Stability against breakup of t d p̄ π⁻

Four point charges move in continuous three-dimensional space, with H = Σ pᵢ²/2mᵢ + Σᵢ<ⱼ qᵢqⱼ/rᵢⱼ and ħ = 1. Particles 1 to 4 are t, d, p̄, π⁻, with charges +1, +1, −1, −1 and masses 26.58, 17.75, 8.88, 1.321 in muon masses, so that energies are in muonic hartree. Only Coulomb forces act, and nothing decays. E is the bottom of the spectrum, at zero total momentum. Labels such as 13 name groups of particles. Is there a bound state, and by how much?

All bounds are rounded outwards (lower ones down, upper ones up), with T and the required −V rounded up. Percentages come from the printed numbers and, except the first trial function's, are rounded down.

By the HVZ theorem the continuum starts at the lowest breakup into two fragments. A trial energy proves binding only against lower bounds on those. A fragment with no attraction counts as 0, and a pair with attraction −g/r and ν = 1/mᵢ + 1/mⱼ has −g²/(2ν). Triples are bounded below by a verified local energy (Barta) or by their pairs. Upper bounds come from Gaussians or from their own breakups. Rounded outwards:
13 (t p̄): g = 1, ν = 1/26.58 + 1/8.88, energy [−3.3282, −3.3281]
14 (t π⁻): g = 1, ν = 1/26.58 + 1/1.321, energy [−0.6293, −0.6292]
23 (d p̄): g = 1, ν = 1/17.75 + 1/8.88, energy [−2.9595, −2.9594]
24 (d π⁻): g = 1, ν = 1/17.75 + 1/1.321, energy [−0.6148, −0.6147]
123 (t d p̄): [−3.4070, −3.3846], at least 1.6% below its pair 13
124 (t d π⁻): [−0.6979, −0.6962], at least 10% below its pair 14
134 (t p̄ π⁻): [−3.3341, −3.3281], not shown to be below its pair 13
234 (d p̄ π⁻): [−2.9647, −2.9594], not shown to be below its pair 23

The breakups are:
fragments | their charges | energy
13 + 24 | 0, 0 | [−3.9430, −3.9428]
14 + 23 | 0, 0 | [−3.5888, −3.5886]
123 + 4 | +1, −1 | [−3.4070, −3.3846]
134 + 2 | −1, +1 | [−3.3341, −3.3281]
234 + 1 | −1, +1 | [−2.9647, −2.9594]
124 + 3 | +1, −1 | [−0.6979, −0.6962]
12 + 34 | +2, −2 | 0
The lowest is 13 + 24.

A first trial function is exp(−Σ aᵢⱼrᵢⱼ²), with a₁₃ = 13, a₁₄ = 0.0066, a₂₃ = 0.067, a₂₄ = 0.42 and the rest zero. Its kinetic energy is (3/2)Σaν ≈ (3/2)(13 × 0.1502 + 0.0066 × 0.7946 + 0.067 × 0.1690 + 0.42 × 0.8133) ≈ 3.47. Each ⟨1/r⟩ is √(8/(πΩ)), where Ω is the pair's resistance in a network of conductances aᵢⱼ: Ω₁₂ = 13.67, Ω₁₃ = 0.07689, Ω₁₄ = 15.59, Ω₂₃ = 13.61, Ω₂₄ = 2.347, Ω₃₄ = 15.53. The potential energy is 0.4316 − 5.755 − 0.4042 − 0.4326 − 1.042 + 0.4049 ≈ −6.80. The total, about −3.33, is 16% short of −3.9430.

Sums of such Gaussians, with every aᵢⱼ locally optimized as a random search adds terms, under a growing cap on their widths, give in ball arithmetic the upper bounds U. Margins are relative, and rounded down.
Gaussians | U | margin below −3.9430 | seconds
1 | −3.34 | −15.3% | 0.08
3 | −3.82 | −3.12% | 0.3
8 | −3.93 | −0.330% | 0.7
20 | −3.9421 | −0.0229% | 1.6
60 | −4.0092 | 1.67% | 3.2
200 | −4.0119 | 1.74% | 12

U first passes −3.9430 with 60 Gaussians. The system is bound, by at least 0.0689. A separate splitting of H into triples gives E ≥ −4.433, so the binding energy is at most 0.491.

In the last trial state (⟨1/r⟩ is rounded so as to raise the energy, and ⟨r⟩ is uncertified):
pairs | qᵢqⱼ | ⟨1/r⟩ | ⟨r⟩ | ⟨r⟩ of the pair alone
12 | +1 | 1.9379 | 0.693 | –
13 | −1 | 5.6921 | 0.287 | 0.225
14 | −1 | 1.0737 | 1.33 | 1.19
23 | −1 | 3.0115 | 0.615 | 0.253
24 | −1 | 1.2082 | 1.22 | 1.22
34 | +1 | 1.0239 | 1.35 | –
Its potential energy is thus V ≤ −8.0237, and its kinetic energy is found to be T ≤ 17.746/m₁ + 6.2364/m₂ + 21.320/m₃ + 0.78226/m₄. For other masses the same state, best dilated, gives E ≤ −V²/(4T). That proves binding if it's below each breakup whose fragments don't have opposite charges, since a 1/r tail binds any that do. For example:
change | T | E ≤ | those breakups ≥ | verdict
m₁ × 0.8 | 4.1790 | −3.851 | −3.747 (13 + 24) | bound
m₁ × 1.25 | 3.8786 | −4.149 | −4.119 (13 + 24) | bound
m₂ × 0.8 | 4.1000 | −3.925 | −3.933 (13 + 24) | undecided
m₂ × 1.25 | 3.9418 | −4.083 | −3.952 (13 + 24) | bound
m₃ × 0.8 | 4.6123 | −3.489 | −3.418 (13 + 24) | bound
m₃ × 1.25 | 3.5319 | −4.557 | −4.530 (13 + 24) | bound
m₄ × 0.8 | 4.1602 | −3.868 | −3.827 (13 + 24) | bound
m₄ × 1.25 | 3.8937 | −4.133 | −4.084 (13 + 24) | bound
At the original masses it's enough that −V ≥ 7.9548 > √(4 × 4.0121 × 3.9430). The repulsions add up to at most 2.962 and can only raise thresholds, so they could all be 2.3% stronger.

Suppose that only one level of the trial state's symmetry lay below ρ = −3.9430, which isn't proved. With the state's variance of 0.652 and ρ − U ≥ 0.0689, Temple's inequality would give E ≥ −4.01197 − 0.652/0.0689 ≥ −13.48, no better than −4.433. A further calculation, which weights the residual by the inverse kinetic energy (Lehmann and Goerisch), would give −4.0256. Without the hypothesis, this shows only that some level lies between that value and ρ.